Choosing operators to bound the splitting between two spin states: one C–O σ bond and one O–H σ bond of hydroxyacetone with its C4–O5 bond stretched to 1.95 Å

Hydroxyacetone (C₃H₆O₂, SMILES CC(=O)CO, with its heavy atoms numbered from the left), with its C4–O5 bond stretched from 1.40 to 1.95 Å. Bond lengths in Å: O5–H11 0.97. We keep 4 electrons in 4 localized RHF/6-31G orbitals, and freeze the other 36. Filled in the mean field: 1 = σ(O5–H11), 2 = σ(C4–O5). Empty: 3 = σ*(C4–O5), 4 = σ*(O5–H11).

Let a_p and b_p remove an up and a down electron from orbital p, and E_pq = a_p†a_q + b_p†b_q. Then H = Σ h_pq E_pq + ½ Σ (pq|rs) (E_pq E_rs − δ_qr E_ps) is defined by these rounded integrals, with h_pq = h_qp and (pq|rs) = (qp|rs) = (rs|pq). Any others are set to zero. That can drop small repulsion integrals. With that and the rounding, this H is only a model of the active space. Energies are in millihartree.
h11 = −2756, h22 = −2079, h33 = −1535, h44 = −1507, h12 = −142, h13 = 45, h14 = −302, h23 = 407, h24 = −8, h34 = 26
(11|11) = 837, (11|22) = 506, (11|33) = 432, (11|44) = 704, (22|22) = 579, (22|33) = 535, (22|44) = 435, (33|33) = 569, (33|44) = 376, (44|44) = 670
(12|12) = 37, (13|13) = 24, (14|14) = 181, (23|23) = 183, (24|24) = 18, (34|34) = 13
(11|12) = 6, (11|13) = −5, (11|14) = 94, (11|23) = −178, (11|24) = 15, (11|34) = 7, (22|12) = 35, (22|13) = −22, (22|14) = 111, (22|23) = −80, (22|24) = −8, (22|34) = 6, (33|12) = 24, (33|13) = −17, (33|14) = 96, (33|23) = 5, (33|24) = −9, (33|34) = 8, (44|12) = −8, (44|13) = 2, (44|14) = 15, (44|23) = −143, (44|24) = 15, (44|34) = 9
(12|13) = −28, (12|14) = 16, (12|23) = −4, (12|24) = 15, (12|34) = −16, (13|14) = −6, (13|24) = −14, (13|34) = 14, (14|23) = −71, (14|24) = −18, (14|34) = 8, (23|24) = 2, (23|34) = −6, (24|34) = −14

Let E₁ be the lowest energy of this finite-basis H for 4 electrons with total spin 0 (sector 1), and E₂ that for 4 electrons with total spin 1 (sector 2), in the same orbitals. To bound E₂ − E₁ we need both energies from both sides. ⟨H⟩ is linear in the moments γ_pq = ⟨E_pq⟩ and Γ(pq|rs) = ⟨E_pq E_rs⟩ − δ_qr γ_ps, the spin-free one- and two-electron reduced density matrices (RDMs). As H is real, we can take the state to be real, with γ_pq = γ_qp and Γ(pq|rs) = Γ(rs|pq) = Γ(qp|sr). Minimizing ⟨H⟩ over all values of the moments that meet a chosen set of necessary conditions is a semidefinite program, and gives a lower bound (the variational 2-RDM method, or bootstrap).

Our operators are the excitations E_pq, the triplet excitations M_pq = √6 b_p†a_q, the singlet pairs S_pq = b_q a_p + b_p a_q, the triplet pairs T_pq = √6 a_q a_p, the hole pairs S† and T†, and c_p = √2 a_p and c†. The square roots only clear fractions. Averaging a state over all directions of its spin leaves γ and Γ unchanged, so we always do so, for trial states too. Then γ and Γ determine the averages of our operators' products. Normal ordering gives
⟨E_pq†E_rs⟩ = δ_pr γ_qs + Γ(qp|rs)
⟨M_pq†M_rs⟩ = 3δ_pr γ_qs − Γ(qp|rs) − 2Γ(qs|rp)
⟨S_pq†S_rs⟩ = Γ(pr|qs) + Γ(ps|qr)
⟨T_pq†T_rs⟩ = Γ(pr|qs) − Γ(ps|qr)
For holes, add 2δ_pq w_rs + 2δ_rs w_pq − δ_ps w_rq − δ_rq w_ps to each Γ(pq|rs), where w = δ − γ.

The N-representability conditions that we impose are:
- Sum rules, two for the number of electrons and one for the total spin: in sector 1, Σ γ_pp = 4, Σ_r Γ(pq|rr) = 3γ_pq and Σ_r Γ(pr|rq) = 0, and in sector 2, Σ γ_pp = 4, Σ_r Γ(pq|rr) = 3γ_pq and Σ Γ(pq|qp) = −4.
- Box bounds: 0 ≤ γ_pp ≤ 2, 0 ≤ Γ(pp|qq) ≤ 4, and any other γ is within ±1 and Γ within ±2.
- ⟨A†A⟩ ≥ 0 for each single operator A above.
- The square O†O has ⟨O†O⟩ ≥ 0 for every real combination O of the operators in a chosen basis, so that their moment matrix ⟨A†B⟩ is positive semidefinite. It has a block for each type of operator, and the constant 1 counts as type E. Complete blocks give the P (S, T), Q (S†, T†) and G (E, M) conditions.

This H is small enough to diagonalize, so we do that first. To make a trial state for each sector, we take the main kets of its exact lowest state, and optimize and round their amplitudes. Each trial state, which we don't normalize, gives an upper bound. In its kets, pq creates the singlet pair a_p†b_q† + a_q†b_p†, pp creates a_p†b_p†, and a lone p creates a_p†.
ψ₁ = 200|11 22⟩ − 43|11 33⟩ − 17|22 44⟩ + 7|11 23⟩ + 4|14 23⟩ + 4|33 44⟩ − 3|12 33⟩ − 3|12 34⟩ − 3|12 44⟩ − 2|22 33⟩
Its energy is U₁ ≈ −6366.840, and its correlation energy, counted from its first ket, is 63. The orbitals hold 1.98, 1.91, 0.09 and 0.02 electrons.

ψ₂ = 50|11 2 3⟩ − 7|22 1 3⟩ − 5|11 2 4⟩ − 4|44 2 3⟩ + |12 3 4⟩ − |33 1 2⟩ − |44 1 3⟩
Its energy is U₂ ≈ −6153.310, and its correlation energy, counted from the determinant of its most occupied natural orbitals, is 15.1. The orbitals hold 1.97, 1.02, 0.99 and 0.02 electrons. We also solve each sector with complete blocks beforehand, and use those bounds and the exact energies to decide when to stop.

Each sector's gap is its U minus its lower bound, a gain is a rise of that bound, and the window on E₂ − E₁ is the sum of the two gaps. We use one basis for both sectors. We start with the operators that act only within orbitals {1, 4}:
Block E: 1, E11, E14, E41, E44
Block M: M11, M14, M41, M44
Block S: S11, S14, S44
Block S†: S11†, S14†, S44†
Block T: T14
Block T†: T14†
Block c: c1, c4
Block c†: c1†, c4†
The bounds are then −10470 and −10417.

At each step we look for single operators or groups of up to three that would rule out either sector's minimizer, and shortlist them by cheap estimates that use the trial states. We try each candidate by solving both sectors again, and keep the one that narrows the window most per operator. Those that we show or work through are picked afterwards: the winner, the best for each sector alone, and a sample that favours the better ones. We give each with the lowest eigenvalue that its block would have at each sector's minimizer. It can gain only where that is negative. Choices are made before rounding, and ties or very near ties are broken arbitrarily. Gains, losses and computed bounds follow from the rounded gaps, so a very small gain or loss shows as zero. Moments, matrix entries, weights and other diagnostics are each rounded from unrounded values, so they can disagree in the last digits, or show as zero when small. Numbers are computed in floating point unless they are called proved. Proved bounds are rounded outwards, and their differences come from the printed numbers. By the minimizer we mean the optimal moments, taken near their analytic centre if they aren't unique.

The dual solution is a certificate: it writes ⟨H⟩ as the bound plus nonnegative terms, such as weighted squares. A term's slack is its value in ψ, so the slacks add up to the gap and show where the bound, or ψ, falls short. In a tight certificate, an operator's square can therefore have a large weight only if the operator nearly annihilates ψ. A certificate's split into squares isn't unique, so squares that we quote in different places can come from different splits.

Step 1. The gaps are 4103 and 4264. We try 21 candidates, and show 9.
Sector 1. Slack in each block or other part of the certificate, leaving out any that rounds to zero: box bounds 4067, single operators 33, E 1, M 1, S 1.
Sector 1. Terms with most slack, taking at most one from each block: 228(2 + Γ(23|33)) has 453; 183(2 + Γ(23|23)) has 291.
Sector 2. Slack by part: box bounds 4244, single operators 12, E 1, M 2, S 1, S† 2, T 1, T† 1.
Sector 2. Terms with most slack: 281(2 + Γ(23|33)) has 562; 183(2 + Γ(23|23)) has 366.
Sector 2. The off-diagonal moments that lower the minimizer's energy most, relative to ψ₂, are Γ(11|23) = 2 (0.00 in ψ₂; coefficient −356 in ⟨H⟩, counting every term with this moment), Γ(23|44) = 2 (0.00 in ψ₂; coefficient −286 in ⟨H⟩), Γ(14|22) = −2 (0.02 in ψ₂; coefficient 222 in ⟨H⟩) and Γ(23|23) = −2 (0.00 in ψ₂; coefficient 183 in ⟨H⟩).
The minimizer in sector 2 has Γ(34|44) = −2 (0.00 in ψ₂; coefficient 18 in ⟨H⟩), γ44 = 0.02, Γ(33|44) = 0.02, Γ(34|43) = −0.02 and Γ(44|44) = 0.02. For O = M34 − M44,
⟨O†O⟩ = [3γ44 − 2Γ(33|44) − Γ(34|43)] + [3γ44 − 3Γ(44|44)] + 6Γ(34|44) = 0.04 + 0.00 − 12.00 = −11.96, against 0.1 in ψ₂.
add | eigenvalue in sector 1 | in sector 2 | gain in sector 1 | in sector 2
E12, E31 | −6.1 | −6.3 | 753 | 707
E23 | −3.6 | −3.6 | 1293 | 1185
E32 | −2.7 | −3.6 | 1055 | 1141
M21 | −11 | −10 | 338 | 284
M23 | −11 | −10 | 878 | 378
M34 | −10 | −10 | 150 | 148
M42 | −8.0 | −9.2 | 272 | 236
S24 | −6.5 | −6.6 | 278 | 255
S24† | −6.0 | −5.5 | 263 | 213
We keep E23, which moves an electron from σ*(C4–O5) to σ(C4–O5).

Step 2. The gaps are 2810 and 3079. We try 23 candidates, and show 6.
Sector 1. Slack by part: box bounds 2749, single operators 10, E 48, M 1, S 1, S† 1.
Sector 1. Terms with most slack: 151(2 + Γ(23|33)) has 299; 183(2 + Γ(23|23)) has 291; 140(1 − γ12) has 139.
Sector 1. Off the diagonal, the energy is lowered most by Γ(14|22) = −2 (0.00 in ψ₁; coefficient 222 in ⟨H⟩), Γ(22|23) = 2 (0.07 in ψ₁; coefficient −160 in ⟨H⟩) and Γ(23|23) = −2 (−0.41 in ψ₁; coefficient 183 in ⟨H⟩).
Sector 2. Terms with most slack: 183(2 + Γ(23|23)) has 366; 114(2 + Γ(23|33)) has 228.
The minimizer in sector 1 has Γ(12|41) = −2 (0.00 in ψ₁; coefficient 32 in ⟨H⟩), γ22 = 1.94, γ24 = 0, γ44 = 0.01, Γ(12|21) = −1.93 and Γ(14|41) = 0. For O = E12 + E14,
⟨O†O⟩ = [γ22 + Γ(12|21)] + [γ44 + Γ(14|41)] + 2[γ24 + Γ(12|41)] = 0.01 + 0.01 − 4.00 = −3.98, against 0.04 in ψ₁.
add | eigenvalue 1 | eigenvalue 2 | gain 1 | gain 2
E12 | −4.5 | −4.5 | 490 | 464
E21 | −4.2 | −3.7 | 475 | 291
E32 | −1.2 | −2.0 | 331 | 391
M12 | −10 | −10 | 345 | 334
M21 | −11 | −10 | 325 | 283
S12† | −5.5 | −5.5 | 257 | 236
We keep E12, which moves an electron from σ(C4–O5) to σ(O5–H11). Since E12 puts an electron into the nearly full σ(O5–H11), it nearly annihilates ψ₁, and its square averages to only 0.020 there. The new certificate in sector 1 has E12 in the square of E12 − 0.11 E44 − 0.08 E11 + 0.04 E41 + …, with weight 382, and its cross terms with E12 supply all of the coefficient 32 of Γ(12|14) in ⟨H⟩.

Step 3. The gaps are 2320 and 2615. We try 21 candidates, and show 6.
The minimizer in sector 1 has Γ(14|33) = 2 (0.00 in ψ₁; coefficient 192 in ⟨H⟩), γ33 = 0.06, γ44 = 0.02, Γ(14|41) = 0.00 and Γ(33|33) = 0.01. For O = E14 − E33,
⟨O†O⟩ = [γ44 + Γ(14|41)] + [γ33 + Γ(33|33)] − 2Γ(14|33) = 0.02 + 0.07 − 4.00 = −3.91, against 0.20 in ψ₁.
add | eigenvalue 1 | eigenvalue 2 | gain 1 | gain 2
E33 | −3.9 | −3.6 | 454 | 425
M23 | −7.5 | −6.5 | 171 | 235
M24 | −8.0 | −7.9 | 290 | 309
S22, S23, S33 | −12 | −13 | 1149 | 1269
S22†, S23†, S33† | −13 | −13 | 1182 | 1278
S23† | −6.5 | −6.6 | 272 | 275
We keep E33, which counts the electrons in σ*(C4–O5).

Step 4. The gaps are 1866 and 2190. We try 22 candidates, and show 9.
The minimizer in sector 1 has Γ(11|13) = −2 (0.00 in ψ₁; coefficient −10 in ⟨H⟩), γ11 = 1.98, γ13 = 0, γ33 = 0.07, Γ(11|11) = 1.98, Γ(11|33) = 0.12 and Γ(13|31) = −0.07. For O = M11 − M13,
⟨O†O⟩ = [3γ11 − 3Γ(11|11)] + [3γ33 − 2Γ(11|33) − Γ(13|31)] − 2[3γ13 − 3Γ(11|13)] = 0.00 + 0.04 − 12.00 = −11.96, against less than 0.1 in ψ₁.
add | eigenvalue 1 | eigenvalue 2 | gain 1 | gain 2
E24 | −4.7 | −5.7 | 373 | 402
E34 | −4.7 | −5.3 | 245 | 254
E42 | −4.1 | −4.8 | 242 | 351
E43 | −4.7 | −4.9 | 216 | 182
M13 | −10 | −10 | 122 | 117
M13, M24 | −16 | −16 | 494 | 525
M23 | −7.6 | −6.3 | 168 | 221
M24 | −7.9 | −7.8 | 277 | 310
S22, S33 | −11 | −12 | 515 | 661
We keep E24, which moves an electron from σ*(O5–H11) to σ(C4–O5). Since E24 takes an electron from the nearly empty σ*(O5–H11), it nearly annihilates ψ₂, and its square averages to only 0.0073 there. The new certificate in sector 2 has E24 in the square of E24 + 0.1 E11 − 0.08 E14 − 0.22 + …, with weight 220, and its cross terms with E24 supply all of the coefficient −36 of Γ(14|42) in ⟨H⟩.

Step 5. The gaps are 1493 and 1788. We try 21 candidates, and show 9.
Sector 2. Slack by part: box bounds 1722, single operators 6, E 51, S 4, S† 5.
Sector 2. Terms with most slack: 183(2 + Γ(23|23)) has 366; 56(2 − Γ(12|13)) has 112; 56(2 − Γ(12|31)) has 112.
Sector 2. Off the diagonal, the energy is lowered most by Γ(23|23) = −2 (0.00 in ψ₂; coefficient 183 in ⟨H⟩), γ23 = −0.18 (0.00 in ψ₂; coefficient 814 in ⟨H⟩) and Γ(12|13) = 2 (0.00 in ψ₂; coefficient −56 in ⟨H⟩).
The minimizer in sector 1 has Γ(13|24) = 2 (−0.01 in ψ₁; coefficient −28 in ⟨H⟩), Γ(13|14) = 2 (0.00 in ψ₁; coefficient −12 in ⟨H⟩), γ11 = 1.97, γ44 = 0.03, Γ(13|31) = −0.09, Γ(14|41) = 0.00, Γ(14|42) = −0.02 and Γ(24|42) = −0.02. For O = E14 + E24 − E31,
⟨O†O⟩ = [γ44 + Γ(14|41)] + [γ44 + Γ(24|42)] + [γ11 + Γ(13|31)] + 2Γ(14|42) − 2Γ(13|14) − 2Γ(13|24) = 0.03 + 0.01 + 1.88 − 0.04 − 4.00 − 4.00 = −6.12, against 1.9 in ψ₁.
add | eigenvalue 1 | eigenvalue 2 | gain 1 | gain 2
E13, E31 | −7.6 | −7.9 | 517 | 550
E31 | −4.2 | −4.7 | 334 | 339
E43 | −5.3 | −5.3 | 309 | 237
M13 | −10 | −10 | 120 | 116
M23 | −7.5 | −6.3 | 166 | 221
M43 | −8.1 | −7.1 | 96 | 54
S22, S33 | −9.5 | −10 | 454 | 602
S33, S34 | −9.1 | −10 | 283 | 234
S22†, S33† | −9.2 | −10 | 498 | 605
We keep E31, which moves an electron from σ(O5–H11) to σ*(C4–O5).

Step 6. The gaps are 1159 and 1449. We try 23 candidates, and show 7.
The minimizer in sector 2 has Γ(33|34) = −2 (0.00 in ψ₂; coefficient 16 in ⟨H⟩), γ34 = −1 (−0.10 in ψ₂; coefficient 52 in ⟨H⟩), γ33 = 1, γ44 = 0.06, Γ(33|33) = 0 and Γ(34|43) = −0.06. For O = E34 + 0.8 E33,
⟨O†O⟩ = [γ44 + Γ(34|43)] + 0.64[γ33 + Γ(33|33)] + 1.6[γ34 + Γ(33|34)] = 0.00 + 0.64 − 4.80 = −4.16, against 0.50 in ψ₂.
add | eigenvalue 1 | eigenvalue 2 | gain 1 | gain 2
E13 | −3.5 | −3.7 | 183 | 211
E34 | −5.8 | −6.1 | 323 | 366
E43 | −5.5 | −5.8 | 335 | 279
S22, S33, S34 | −12 | −14 | 540 | 663
S22†, S33† | −9.2 | −10 | 500 | 605
S23† | −4.9 | −4.9 | 158 | 160
S33† | −4.9 | −6.5 | 107 | 130
We keep E34, which moves an electron from σ*(O5–H11) to σ*(C4–O5). To see why E34 and the constant go together, note that E34|11 2 4⟩ = |11 2 3⟩. These kets have amplitudes −5 and 50 in ψ₂, so they cancel in E34 + 0.1. Its square averages to 0.0069 in ψ₂, against 0.016 for E34 alone. The new certificate in sector 2 has E34 in the square of E34 − 0.07 E12 − 0.06 E24 + 0.18 + …, with weight 218, and its cross terms with E34 supply all of the coefficient −32 of Γ(12|43) in ⟨H⟩.

Step 7. The gaps are 836 and 1083. We try 23 candidates, and show 9.
The minimizer in sector 2 has Γ(23|24) = −2 (0.00 in ψ₂; coefficient 4 in ⟨H⟩), γ22 = 1, γ44 = 0.07, Γ(23|32) = −0.92 and Γ(24|42) = −0.05. For O = E24 + E32,
⟨O†O⟩ = [γ44 + Γ(24|42)] + [γ22 + Γ(23|32)] + 2Γ(23|24) = 0.02 + 0.08 − 4.00 = −3.90, against 0.04 in ψ₂.
add | eigenvalue 1 | eigenvalue 2 | gain 1 | gain 2
E13, E21, E42 | −5.3 | −6.6 | 447 | 605
E21 | −2.8 | −3.8 | 155 | 299
E32 | −2.2 | −4.0 | 347 | 443
E43 | −4.0 | −4.0 | 215 | 219
M22 | −0.52 | −3.2 | 6 | 53
S23 | −4.4 | −4.4 | 109 | 110
S22†, S33† | −9.2 | −10 | 481 | 604
S23† | −3.2 | −3.3 | 97 | 102
T23† | −2.0 | −1.2 | 56 | 46
We keep E32, which moves an electron from σ(C4–O5) to σ*(C4–O5).

Step 8. The gaps are 489 and 640. We try 22 candidates, and show 5.
Sector 1. Terms with most slack: 37(2 + Γ(12|12)) has 74; 32(2 − Γ(12|34)) has 63; 28(2 + Γ(13|43)) has 56.
Sector 1. Off the diagonal, the energy is lowered most by Γ(12|12) = −2 (0.00 in ψ₁; coefficient 37 in ⟨H⟩), Γ(12|34) = 2 (0.03 in ψ₁; coefficient −32 in ⟨H⟩) and γ12 = 0.22 (0.01 in ψ₁; coefficient −284 in ⟨H⟩).
Sector 2. Terms with most slack: 56(2 − Γ(12|31)) has 112; 37(2 + Γ(12|12)) has 74.
The minimizer in sector 2 has Γ(24|24) = −2 (0.01 in ψ₂; coefficient 18 in ⟨H⟩), Γ(24|34) = 2 (0.00 in ψ₂; coefficient −28 in ⟨H⟩), γ22 = 1.00, γ44 = 0.05, Γ(24|42) = −0.03, Γ(24|43) = 0.00 and Γ(34|43) = −0.02. For O = E42 + 0.8 E24 − 0.8 E34,
⟨O†O⟩ = [γ22 + Γ(24|42)] + 0.64[γ44 + Γ(24|42)] + 0.64[γ44 + Γ(34|43)] + 1.6Γ(24|24) − 1.6Γ(24|34) − 1.28Γ(24|43) = 0.97 + 0.01 + 0.02 − 3.20 − 3.20 + 0.00 = −5.40, against 1.0 in ψ₂.
add | eigenvalue 1 | eigenvalue 2 | gain 1 | gain 2
E13 | −3.4 | −4.2 | 189 | 289
E42 | −2.5 | −3.5 | 114 | 196
E43 | −3.9 | −3.5 | 208 | 195
S33 | −6.6 | −6.6 | 126 | 129
S33† | −5.0 | −6.6 | 111 | 128
We keep E13, which moves an electron from σ*(C4–O5) to σ(O5–H11).

Step 9. The gaps are 300 and 351. We try 25 candidates, and show 9.
The minimizer in sector 2 has Γ(12|12) = −2 (0.00 in ψ₂; coefficient 37 in ⟨H⟩), Γ(12|24) = −2 (−0.04 in ψ₂; coefficient 30 in ⟨H⟩), γ11 = 1.92, γ14 = −0.02, γ22 = 1.05, γ44 = 0.08, Γ(12|21) = −0.97, Γ(12|42) = −0.01 and Γ(24|42) = −0.07. For O = E21 + 0.8 E12 + 0.8 E24,
⟨O†O⟩ = [γ11 + Γ(12|21)] + 0.64[γ22 + Γ(12|21)] + 0.64[γ44 + Γ(24|42)] + 1.6Γ(12|12) + 1.6[γ14 + Γ(12|24)] + 1.28Γ(12|42) = 0.95 + 0.05 + 0.01 − 3.20 − 3.23 − 0.01 = −5.43, against 1.0 in ψ₂.
add | eigenvalue 1 | eigenvalue 2 | gain 1 | gain 2
E21 | −2.8 | −3.1 | 145 | 206
E21, E42, E43 | −4.7 | −5.5 | 267 | 333
E43 | −3.4 | −3.1 | 148 | 150
M21 | −0.20 | −0.072 | 1 | 1
M32 | −0.0027 | −0.57 | 0 | 10
S12 | −0.037 | −0.11 | 1 | 2
S22 | −3.6 | −5.1 | 45 | 94
S22, S33 | −6.1 | −6.3 | 101 | 120
S23† | −2.5 | −2.6 | 49 | 61
We keep E21, which moves an electron from σ(O5–H11) to σ(C4–O5).

Step 10. The gaps are 155.3 and 145.2. We try 24 candidates, and show 9.
Sector 1. Terms with most slack: 28(2 − Γ(24|34)) has 56; 18(2 + Γ(24|24)) has 36.
The minimizer in sector 2 has Γ(24|24) = −2 (0.01 in ψ₂; coefficient 18 in ⟨H⟩), γ22 = 1.03, γ44 = 0.05 and Γ(24|42) = −0.03. For O = E24 + 0.8 E42,
⟨O†O⟩ = [γ44 + Γ(24|42)] + 0.64[γ22 + Γ(24|42)] + 1.6Γ(24|24) = 0.02 + 0.64 − 3.20 = −2.54, against 0.66 in ψ₂.
add | eigenvalue 1 | eigenvalue 2 | gain 1 | gain 2
E42 | −2.0 | −2.4 | 93.4 | 95.3
M24, M43 | −5.8 | −4.7 | 55.8 | 54.4
M32 | −0.033 | 0.013 | 1.8 | 0.0
S13 | −0.017 | −0.063 | 0.0 | 2.4
S22 | −2.6 | −3.9 | 35.0 | 36.1
S33 | −4.0 | −4.0 | 27.2 | 26.7
S22†, S23† | −4.0 | −4.1 | 85.4 | 95.2
S22†, S23†, S33† | −5.2 | −5.3 | 128.7 | 119.4
S23† | −2.3 | −2.6 | 47.6 | 57.6
We keep E42, which moves an electron from σ(C4–O5) to σ*(O5–H11).

Step 11. The gaps are 61.9 and 49.9. We try 27 candidates, and show 8.
Sector 1. Slack by part: box bounds 31, single operators 7, E 23, M 1.
The minimizer in sector 1 has Γ(34|34) = −2 (0.00 in ψ₁; coefficient 13 in ⟨H⟩), γ33 = 0.12, γ44 = 0.03 and Γ(34|43) = −0.01. For O = E34 + E43,
⟨O†O⟩ = [γ44 + Γ(34|43)] + [γ33 + Γ(34|43)] + 2Γ(34|34) = 0.02 + 0.11 − 4.00 = −3.87, against 0.12 in ψ₁.
add | eigenvalue 1 | eigenvalue 2 | gain 1 | gain 2
E43 | −1.9 | −1.6 | 28.5 | 31.7
M34, M43 | −5.9 | −4.7 | 26.5 | 26.0
M43 | −0.088 | −0.040 | 0.4 | 0.4
S13† | −0.033 | −0.020 | 0.4 | 0.3
T13 | −0.0016 | −0.049 | 0.1 | 0.8
T12†, T24†, T34† | −0.0026 | −0.00081 | 0.1 | 0.0
T13†, T24†, T34† | −0.015 | −0.0014 | 0.4 | 0.0
T24†, T34† | −0.0016 | −0.00045 | 0.1 | 0.0
We keep E43, which moves an electron from σ*(C4–O5) to σ*(O5–H11).

Step 12. The gaps are 33.4 and 18.21. We try 30 candidates, and show 6.
Sector 2. Terms with most slack: the square of E14 + 0.95 E12 − 0.7 E13 + 0.38 + … with weight 122 has 7.0.
The minimizer in sector 1 has Γ(23|23) = −0.67 (−0.41 in ψ₁; coefficient 183 in ⟨H⟩), Γ(22|22) = 1.76 (1.90 in ψ₁), γ22 = 1.88, γ33 = 0.12 and Γ(33|33) = 0. For O = S22† + 0.3 S33†,
⟨O†O⟩ = [4 − 4γ22 + 2Γ(22|22)] + 0.09[4 − 4γ33 + 2Γ(33|33)] + 1.2Γ(23|23) = 0.00 + 0.32 − 0.80 = −0.48, against 0.028 in ψ₁.
add | eigenvalue 1 | eigenvalue 2 | gain 1 | gain 2
M23, M32 | −0.74 | −0.0018 | 22.6 | 0.04
S12, S22, S23 | −0.032 | −0.12 | 1.7 | 1.96
S22 | −0.024 | −0.046 | 0.7 | 0.46
S13† | −0.011 | −0.010 | 0.1 | 0.10
S22† | −0.064 | −0.17 | 1.1 | 1.84
S22†, S33† | −0.52 | −0.19 | 21.0 | 2.39
We keep S22† and S33†. Note that S22†|11 33⟩ = S33†|11 22⟩. These kets have amplitudes −43 and 200 in ψ₁, so they cancel in S22† + 0.21 S33†. Its square averages to 0.0002 in ψ₁, against 0.18 for S22† alone. The new certificate in sector 1 has S33† in the square of S22† + 0.38 S11† + 0.24 S33† + 0.06 S44† + …, with weight 54, and its cross terms with S33† supply 52 of the coefficient 183 of Γ(23|23) in ⟨H⟩.

Step 13. The gaps are 12.41 and 15.82. We try 28 candidates, and show 8.
Sector 2. Slack by part: box bounds 0.1, single operators 0.1, E 13.4, M 0.7, S 0.7, S† 0.8.
The minimizer in sector 2 has Γ(12|13) = 0.060 (0.00 in ψ₂; coefficient −56 in ⟨H⟩), γ11 = 1.944, γ22 = 1.04, γ33 = 0.96, Γ(11|11) = 1.925, Γ(22|33) = 0.98 and Γ(23|32) = −0.96. For O = S23† − 0.8 S11†,
⟨O†O⟩ = [2 − γ22 − γ33 + Γ(22|33) + Γ(23|32)] + 0.64[4 − 4γ11 + 2Γ(11|11)] − 3.2Γ(12|13) = 0.020 + 0.047 − 0.192 = −0.125, against 0.026 in ψ₂.
add | eigenvalue 1 | eigenvalue 2 | gain 1 | gain 2
M23, M32 | −0.23 | −0.0020 | 5.02 | 0.06
M33 | −0.0052 | −0.0012 | 0.34 | 0.04
M42 | −0.0043 | −0.0064 | 0.32 | 0.20
M43 | −0.0021 | −0.0015 | 0.10 | 0.03
S12 | −0.0025 | −0.0076 | 0.03 | 0.32
S22 | 0.0024 | −0.0084 | 0.00 | 0.09
S12† | −0.021 | −0.0085 | 0.12 | 0.05
S23† | −0.072 | −0.14 | 2.83 | 5.50
We keep S23†, which puts a singlet pair into σ(C4–O5) and σ*(C4–O5).

Step 14. The gaps are 9.58 and 10.32. We try 22 candidates, and show 7.
Sector 1. Terms with most slack: the square of E12 + 0.65 E24 − 0.59 E23 + 0.48 E14 + … with weight 83 has 3.0.
Sector 2. Slack by part: single operators 0.1, E 7.8, M 1.8, S 0.2, S† 0.4.
The minimizer in sector 1 has Γ(13|24) = 0.15 (−0.01 in ψ₁; coefficient −28 in ⟨H⟩) and Γ(12|34) = −0.01 (0.03 in ψ₁; coefficient −32 in ⟨H⟩). For A = M23, B = M14 and C = M32,
⟨A†A⟩ = 3γ33 − 2Γ(22|33) − Γ(23|32) = 0.25
⟨A†B⟩ = −2Γ(12|34) − Γ(14|32) = 0.06, ⟨B†B⟩ = 3γ44 − 2Γ(11|44) − Γ(14|41) = 0.06
⟨A†C⟩ = −3Γ(23|23) = 1.27, ⟨B†C⟩ = −2Γ(13|24) − Γ(14|23) = −0.43, ⟨C†C⟩ = 3γ22 − 2Γ(22|33) − Γ(23|32) = 5.67
So O = A − 0.8B − 0.3C has ⟨O†O⟩ = −0.27, against 0.072 in ψ₁.
add | eigenvalue 1 | eigenvalue 2 | gain 1 | gain 2
M23 | −0.043 | −0.0013 | 1.77 | 0.09
M23, M32 | −0.24 | −0.0044 | 5.08 | 0.26
S12 | −0.0047 | −0.010 | 0.08 | 0.22
S12†, S13†, S34† | −0.060 | −0.030 | 3.21 | 0.40
S12†, S34† | −0.059 | −0.027 | 2.73 | 0.25
S34† | −0.0014 | −0.019 | 0.03 | 0.16
T24† | −0.0030 | −0.035 | 0.16 | 0.78
We keep M23 and M32. Note that M23|11 33⟩ = −M32|11 22⟩. These kets have amplitudes −43 and 200 in ψ₁, so they cancel in M23 − 0.21 M32. Its square averages to 0.0028 in ψ₁, against 0.27 for M23 alone. The new certificate in sector 1 has M32 in the square of M23 − 0.59 M14 + 0.44 M11 − 0.23 M32 + …, with weight 38, and its cross terms with M32 supply 53 of the coefficient 183 of Γ(23|23) in ⟨H⟩.

Step 15. The gaps are 4.50 and 10.06. We try 25 candidates, and show 10.
Sector 1. Terms with most slack: the square of E12 − 0.62 E44 − 0.45 E11 + 0.93 + … with weight 95 has 1.3; the square of S23† − 0.82 S22† − 0.57 S11† − 0.31 S14† + … with weight 42 has 0.43; the square of M11 + 0.77 M44 + 0.7 M14 + 0.34 M23 + … with weight 49 has 0.40.
Sector 2. Terms with most slack: the square of E14 − 0.19 E24 − 0.19 E23 − 0.16 E32 + … with weight 360 has 2.6; the square of M14 + 0.32 M44 + 0.23 M11 − 0.12 M41 + … with weight 102 has 1.9.
The minimizer in sector 2 has γ44 = 0.042 (0.024 in ψ₂) and γ12 = 0.153 (0.136 in ψ₂; coefficient −284 in ⟨H⟩). For A = T14† and B = T24†,
⟨A†A⟩ = 6 − 3γ11 − 3γ44 + Γ(11|44) − Γ(14|41) = 0.031
⟨A†B⟩ = −3γ12 + Γ(12|44) − Γ(14|42) = −0.44, ⟨B†B⟩ = 6 − 3γ22 − 3γ44 + Γ(22|44) − Γ(24|42) = 2.89
So O = A + 0.2B has ⟨O†O⟩ = −0.029, against 0.014 in ψ₂.
add | eigenvalue 1 | eigenvalue 2 | gain 1 | gain 2
M13 | −0.052 | −0.013 | 0.22 | 0.09
M33 | −0.0076 | −0.0018 | 0.27 | 0.15
M42 | −0.0039 | −0.0074 | 0.26 | 0.49
S22 | −0.0019 | −0.0012 | 0.04 | 0.01
S23 | −0.0088 | −0.021 | 0.03 | 0.08
S24 | −0.00037 | −0.023 | 0.00 | 0.16
S34† | −0.0014 | −0.017 | 0.05 | 0.14
T13†, T23†, T24† | −0.0067 | −0.035 | 0.20 | 0.79
T23† | −0.0037 | 0.031 | 0.06 | 0.00
T24† | −0.0016 | −0.035 | 0.06 | 0.79
We keep T24†, which puts a triplet pair into σ(C4–O5) and σ*(O5–H11).

Step 16. The gaps are 4.44 and 9.27. We try 27 candidates, and show 4.
The minimizer in sector 2 has Γ(14|14) = −0.22 (−0.15 in ψ₂; coefficient 181 in ⟨H⟩). For A = M14, B = M41 and C = M42,
⟨A†A⟩ = 3γ44 − 2Γ(11|44) − Γ(14|41) = 0.0807
⟨A†B⟩ = −3Γ(14|14) = 0.667, ⟨B†B⟩ = 3γ11 − 2Γ(11|44) − Γ(14|41) = 5.82
⟨A†C⟩ = −3Γ(14|24) = −0.103, ⟨B†C⟩ = 3γ12 − 2Γ(12|44) − Γ(14|42) = 0.39, ⟨C†C⟩ = 3γ22 − 2Γ(22|44) − Γ(24|42) = 3.06
So O = A − 0.12B + 0.05C has ⟨O†O⟩ = −0.0029, against 0.013 in ψ₂.
add | eigenvalue 1 | eigenvalue 2 | gain 1 | gain 2
M12, M21 | −0.028 | −0.023 | 0.24 | 0.42
M12, M21, M22 | −0.035 | −0.030 | 0.50 | 0.58
M31 | −0.00085 | −0.0018 | 0.06 | 0.12
M42 | −0.0038 | −0.0065 | 0.25 | 0.43
We keep M42, which moves an electron from σ(C4–O5) to σ*(O5–H11) and flips its spin. The new certificate in sector 2 has M42 in the square of M14 + 0.27 M44 − 0.12 M41 + 0.03 M42 + …, with weight 102, and its cross terms with M42 supply −18 of the coefficient −36 of Γ(14|24) in ⟨H⟩.

Step 17. The gaps are 4.19 and 8.84. We try 26 candidates, and show 9.
The minimizer in sector 2 has Γ(11|12) = 0.123 (0.135 in ψ₂; coefficient 12 in ⟨H⟩) and Γ(14|14) = −0.22 (−0.15 in ψ₂; coefficient 181 in ⟨H⟩). For A = S12†, B = S11† and C = S44†,
⟨A†A⟩ = 2 − γ11 − γ22 + Γ(11|22) + Γ(12|21) = 0
⟨A†B⟩ = −2γ12 + 2Γ(11|12) = −0.032, ⟨B†B⟩ = 4 − 4γ11 + 2Γ(11|11) = 0.060
⟨A†C⟩ = 2Γ(14|24) = 0.03, ⟨B†C⟩ = 2Γ(14|14) = −0.45, ⟨C†C⟩ = 4 − 4γ44 + 2Γ(44|44) = 3.90
So O = A + 0.8B + 0.1C has ⟨O†O⟩ = −0.040, against 0.012 in ψ₂.
add | eigenvalue 1 | eigenvalue 2 | gain 1 | gain 2
M12, M21 | −0.024 | −0.027 | 0.22 | 0.53
M12, M21, M22 | −0.028 | −0.036 | 0.51 | 0.66
M13 | −0.055 | −0.0024 | 0.20 | 0.04
M33 | −0.0070 | −0.0015 | 0.26 | 0.11
S12† | −0.026 | −0.032 | 0.11 | 0.39
S13† | −0.014 | −0.0039 | 0.11 | 0.01
T13, T24 | −0.0044 | −0.0036 | 0.02 | 0.01
T23 | −0.0038 | 0.031 | 0.04 | 0.00
T23† | −0.0053 | 0 | 0.08 | 0.00
We keep S12†, which puts a singlet pair into σ(O5–H11) and σ(C4–O5).

Step 18. The gaps are 4.08 and 8.45. We try 26 candidates, and show 8.
The minimizer in sector 2 has Γ(34|34) = −0.030 (0.000 in ψ₂; coefficient 13 in ⟨H⟩), Γ(33|33) = 0 and Γ(44|44) = 0.03. For O = S33 + 0.6 S44,
⟨O†O⟩ = 2Γ(33|33) + 0.72Γ(44|44) + 2.4Γ(34|34) = 0.000 + 0.022 − 0.072 = −0.050, against 0.011 in ψ₂.
add | eigenvalue 1 | eigenvalue 2 | gain 1 | gain 2
M24 | −0.012 | −0.00027 | 0.15 | 0.01
M34 | −0.0072 | −0.00038 | 0.13 | 0.01
M43 | −0.000024 | −0.0039 | 0.01 | 0.08
S13 | −0.000027 | −0.0025 | 0.00 | 0.09
S22, S33 | −0.050 | −0.064 | 0.64 | 0.42
S33 | −0.0027 | −0.061 | 0.02 | 0.28
S24† | −0.0021 | −0.0028 | 0.06 | 0.03
T23, T34 | −0.0051 | 0.029 | 0.08 | 0.00
We keep S22 and S33. Note that S33|11 33⟩ = S22|11 22⟩. These kets have amplitudes −43 and 200 in ψ₁, so they cancel in S33 + 0.21 S22. Its square averages to 0.0022 in ψ₁, against 0.18 for S33 alone. The new certificate in sector 1 has S22 in the square of S33 + 0.22 S22 + 0.12 S14 + 0.12 S44 + …, with weight 50, and its cross terms with S22 supply 45 of the coefficient 183 of Γ(23|23) in ⟨H⟩.

Step 19. The gaps are 3.44 and 8.03. We try 22 candidates, and show 7.
Sector 1. Slack by part: E 1.86, M 0.58, S 0.16, S† 0.81, T† 0.03.
The minimizer in sector 1 has Γ(24|34) = 0.0084 (0.000 in ψ₁; coefficient −28 in ⟨H⟩), Γ(11|11) = 1.98, Γ(12|13) = 0.000, Γ(14|14) = −0.174, Γ(22|33) = 0.006, Γ(23|32) = 0.004 and Γ(44|44) = 0.0167. For O = S44 − 0.8 S23 + 0.1 S11,
⟨O†O⟩ = 2Γ(44|44) + 0.64[Γ(22|33) + Γ(23|32)] + 0.02Γ(11|11) − 3.2Γ(24|34) + 0.4Γ(14|14) − 0.32Γ(12|13) = 0.0334 + 0.0064 + 0.0396 − 0.0269 − 0.0696 + 0.0000 = −0.0171, against 0.0094 in ψ₁.
add | eigenvalue 1 | eigenvalue 2 | gain 1 | gain 2
M34 | −0.0051 | −0.00038 | 0.09 | 0.01
M43 | −0.000057 | −0.0036 | 0.00 | 0.07
S23 | −0.017 | −0.036 | 0.30 | 0.30
S24 | −0.00049 | −0.0075 | 0.00 | 0.06
S34 | −0.0068 | −0.0086 | 0.02 | 0.10
T13†, T23†, T34† | −0.0079 | −0.0013 | 0.36 | 0.04
T23† | −0.0072 | 0 | 0.31 | 0.00
We keep S23, which takes a singlet pair from σ(C4–O5) and σ*(C4–O5). The new certificate in sector 2 has S23 in the square of S33 + 0.52 S23 + 0.48 S14 − 0.25 S44 + …, with weight 34, and its cross terms with S23 supply −18 of the coefficient −28 of Γ(24|34) in ⟨H⟩.

Step 20. The gaps are 3.14 and 7.73. We try 25 candidates, and show 7.
Sector 1. Terms with most slack: the square of E11 + 0.98 E44 + 0.45 E14 − 1.99 + … with weight 288 has 0.7; the square of M14 + 0.95 M44 + 0.9 M11 + 0.19 M23 + … with weight 78 has 0.6.
Sector 2. Slack by part: single operators 0.1, E 5.6, M 1.4, S 0.2, S† 0.3, T† 0.1.
The minimizer in sector 1 has Γ(13|24) = 0.019 (−0.010 in ψ₁; coefficient −28 in ⟨H⟩). For A = S12† and B = S34†,
⟨A†A⟩ = 2 − γ11 − γ22 + Γ(11|22) + Γ(12|21) = 0.0028
⟨A†B⟩ = Γ(13|24) + Γ(14|23) = 0.132, ⟨B†B⟩ = 2 − γ33 − γ44 + Γ(33|44) + Γ(34|43) = 1.89
So O = A − 0.07B has ⟨O†O⟩ = −0.0064, against 0.0030 in ψ₁.
add | eigenvalue 1 | eigenvalue 2 | gain 1 | gain 2
M12 | −0.0024 | −0.0014 | 0.13 | 0.08
M24 | −0.0084 | −0.000023 | 0.04 | 0.00
M34 | −0.0037 | −0.000075 | 0.04 | 0.00
S12 | −0.0038 | −0.014 | 0.13 | 0.19
S34† | −0.010 | −0.011 | 0.13 | 0.23
T34 | −0.0031 | 0.023 | 0.03 | 0.00
T23† | −0.0066 | 0 | 0.31 | 0.00
We keep S34†, which puts a singlet pair into σ*(C4–O5) and σ*(O5–H11). Note that S33†|11 2 4⟩ = −2 S34†|11 2 3⟩. These kets have amplitudes −5 and 50 in ψ₂, so they cancel in S33† − 0.2 S34†. Its square averages to 0.0011 in ψ₂, against 0.039 for S33† alone. The new certificate in sector 2 has S34† in the square of S22† + 0.81 S12† + 0.67 S11† + 0.37 S33† − 0.11 S34† + …, with weight 20, and its cross terms with S34† supply −5.8 of the coefficient −12 of Γ(13|14) in ⟨H⟩.

Step 21. The gaps are 3.01 and 7.50. We try 24 candidates, and show 7.
The minimizer in sector 1 has Γ(44|44) = 0.0165 (0.0152 in ψ₁) and Γ(14|41) = 0.0025 (0.0018 in ψ₁; coefficient 181 in ⟨H⟩). For A = M11, B = M44 and C = M12,
⟨A†A⟩ = 3γ11 − 3Γ(11|11) = 0.0067
⟨A†B⟩ = −Γ(11|44) − 2Γ(14|41) = −0.0076, ⟨B†B⟩ = 3γ44 − 3Γ(44|44) = 0.0093
⟨A†C⟩ = 3γ12 − 3Γ(11|12) = 0.0085, ⟨B†C⟩ = −Γ(12|44) − 2Γ(14|42) = 0.0059, ⟨C†C⟩ = 3γ22 − 2Γ(11|22) − Γ(12|21) = 0.036
So O = A + 0.8B − 0.4C has ⟨O†O⟩ = −0.0043, against 0.0076 in ψ₁.
add | eigenvalue 1 | eigenvalue 2 | gain 1 | gain 2
M12 | −0.0029 | −0.0014 | 0.12 | 0.09
M21 | −0.00053 | −0.0081 | 0.03 | 0.13
S12 | −0.0037 | −0.014 | 0.12 | 0.21
S13 | −0.0018 | −0.0026 | 0.09 | 0.05
S13† | −0.012 | −0.0081 | 0.09 | 0.28
T34 | −0.0021 | 0.023 | 0.02 | 0.00
T23† | −0.0067 | 0 | 0.34 | 0.00
We keep S13†, which puts a singlet pair into σ(O5–H11) and σ*(C4–O5). The new certificate in sector 2 has S13† in the square of S13† − 0.88 S12† − 0.5 S23† − 0.18 S14† + …, with weight 35, and its cross terms with S13† supply 13 of the coefficient 52 of γ34 in ⟨H⟩.

With 24 operators added, the gaps are 2.923 and 7.22. We stop here to keep the program small. Complete blocks would leave 1.840 and 5.77. This is what each of the earlier choices is now worth:
operators | loss in sector 1 if removed | in sector 2
E23 | 47.0 | 66.7
E12 | 2.35 | 4.35
E33 | 5.24 | 7.79
E24 | 2.45 | 10.40
E31 | 0.34 | 0.83
E34 | 3.27 | 27.6
E32 | 41.2 | 15.76
E13 | 1.26 | 2.20
E21 | 3.69 | 6.23
E42 | 0.70 | 0.50
E43 | 2.46 | 4.70
S22†, S33† | 2.42 | 3.99
S23† | 0.26 | 1.69
M23, M32 | 2.49 | 0.15
T24† | 0.000 | 0.78
M42 | 0.43 | 0.62
S12† | 0.30 | 0.62
S22, S33 | 0.89 | 0.65
S23 | 0.29 | 0.48
S34† | 0.15 | 0.33

The sum-of-squares certificate for the conditions that we chose, rounded to rational numbers and verified in exact arithmetic, proves E₁ ≥ −6369.764. These are some of its main squares:
weight | operator | slack
511 | E14 + 0.15 E11 − 0.15 E23 − 0.29 + … | 0.30
351 | E11 + 0.98 E44 − 0.3 E12 − 1.99 + … | 0.54
182 | E23 + 0.22 E32 + 0.09 E44 − 0.08 E34 + … | 0.25
48 | S33 + 0.36 S23 + 0.21 S22 + 0.17 S44 + … | 0.18

The sum-of-squares certificate for the conditions that we chose, rounded to rational numbers and verified in exact arithmetic, proves E₂ ≥ −6160.53. These are some of its main squares:
weight | operator | slack
419 | E14 − 0.15 E23 − 0.14 E32 − 0.13 + … | 1.5
265 | E11 + 0.97 E44 − 0.39 E12 − 1.97 + … | 0.1
110 | M14 + 0.31 M44 − 0.11 M41 + 0.08 M11 + … | 1.3
47 | T14† + 0.14 T24† | 0.1

With the trial states, we have proved −6369.77 ≤ E₁ ≤ −6366.84 and −6160.53 ≤ E₂ ≤ −6153.31, and so 206.31 ≤ E₂ − E₁ ≤ 216.46. In particular, sector 1 is the lower. This holds for this rounded H, and is not a bound for the real molecule. Our earlier diagonalization gave E₂ − E₁ ≈ 213.09.